Freezing one spin at a time: a lower bound for a seven-site cluster with 12 bonds in the attractive Hubbard model

The seven sites have one orbital each, and the 12 bonds are 1–2–3–4–5–6, 1–4, 1–5, 2–6, 3–5, 4–6, 4–7 and 5–7. The Hamiltonian is H = −t Σ hᵢⱼ + U Σ nᵢ↑nᵢ↓, where hᵢⱼ = Σσ (c†ᵢσ cⱼσ + h.c.) hops along a bond. Here t = 1 and U = −2, so energies are in units of t.

We bound E₀, the lowest energy of this finite lattice model with four electrons, from below using only 7×7 matrices.

Bounds are rounded outwards (lower ones down, upper ones up), unless marked “about”. Gaps and percentages come from the printed numbers.

The one-electron levels are −3.659, −0.882, 0 (twice), 0.640, 1 and 2.902, so four free electrons close a shell below a gap of 0.882. Minimizing the one-body part and the interaction separately gives about −13.08. From above, the best determinant found gives −10.5851 and a Lanczos vector of spin 0 over 441 determinants gives E₀ ≤ −10.7941, a correlation energy of 0.2090.

Every multiplet has a state with two electrons of each spin. Write H = H↑ + H↓, where H↑ has the up spins' one-body terms and half of the interaction. The down electrons don't move in H↑ (a Falicov–Kimball model), so its minimum is found by freezing them on two sites, lowering those by 1, and filling the lowest two levels. H↓ has the same minimum. There are 21 patterns, in 8 symmetry classes, and all were bounded in interval arithmetic in <0.01 s. A bond is cut if just one of its ends holds a frozen electron.

frozen on | equivalent patterns | bonds cut | moving electrons there | energy ≥
{2, 4} | 2 | 8 | 1.17 | −5.5489
{2, 7} | 1 | 5 | 1.07 | −5.5343
{4, 7} | 2 | 5 | 0.95 | −5.3631
{1, 2} | 3 | 4 | 0.91 | −5.3488
{1, 7} | 3 | 5 | 0.99 | −5.3059
{4, 5} | 1 | 8 | 0.70 | −5.1986
{1, 4} | 6 | 6 | 0.89 | −5.1737
{1, 3} | 3 | 6 | not unique | −4.9470

With {2, 4} frozen, the filled levels are −4.028 and −1.521, and the next is 0.000. No pattern cuts more than its eight bonds. Before rounding, the filled levels add up to the table's first energy, so E₀ ≥ 2×(−5.5489) = −11.0978. That closes 87% of the distance from −13.08 to the upper bound and leaves 145% of the correlation energy.

Nothing yet makes the frozen and the moving electrons share one density, as the two spins do at Sᶻ = 0 in any multiplet. Adding Σ wᵢ(nᵢ↑ − nᵢ↓) to H↑ and subtracting it from H↓ leaves H unchanged, and keeps the halves mirror images. A moving electron now pays wᵢ and a frozen one −wᵢ. The table gives mean densities per spin and site for the pattern above, each rounded on its own, and tuned values of w, with w₁ = 0.

equivalent sites | frozen | moving | trial state | w
1, 3, 6 | 0 | 0.13 | 0.14 | 0
2 | 1 | 0.73 | 0.64 | −0.48
4, 5 | 1/2 | 0.34 | 0.31 | −0.21
7 | 0 | 0.21 | 0.33 | −0.36

lowest patterns now | bonds cut | filled levels' sum ≥ | Σw over the pattern | energy ≥
{2, 4} | 8 | −6.1252 | −0.69 | −5.4352
{1, 7} | 5 | −5.7950 | −0.36 | −5.4350
{1, 4} | 6 | −5.6424 | −0.21 | −5.4324
{1, 3} | 6 | −5.4307 | 0 | −5.4307
{1, 2} | 4 | −5.9089 | −0.48 | −5.4289
{4, 7} | 5 | −5.8811 | −0.57 | −5.3111

So E₀ ≥ 2×(−5.4352) = −10.8704, and the gap shrinks by 75%, to 37% of the correlation energy. For other U and electron numbers N the same steps give:

U | N | a lowest pattern at w = 0 | bonds cut | E₀ ≥ | with tuned w | E₀ ≤ (determinant)
−4 | 4 | {2, 4} | 8 | −13.671 | −13.329 | −12.587
0.5 | 4 | {1, 3} | 6 | −8.934 | −8.768 | −8.742
2 | 4 | {1, 3} | 6 | −8.569 | −8.052 | −7.748
4 | 4 | {1, 3} | 6 | −8.223 | −7.551 | −6.776
8 | 4 | {1, 3} | 6 | −7.799 | −7.079 | −5.786
16 | 4 | {1, 3} | 6 | −7.399 | −6.625 | −4.835
−2 | 2 | {4} | 5 | −7.893 | −7.751 | −7.675
−2 | 6 | {1, 2, 3} | 5 | −12.981 | −12.850 | −12.259
−2 | 8 | {1, 2, 3, 6} | 6 | −15.230 | −14.806 | −14.461
−2 | 10 | {1, 2, 3, 6, 7} | 8 | −16.458 | −15.912 | −15.764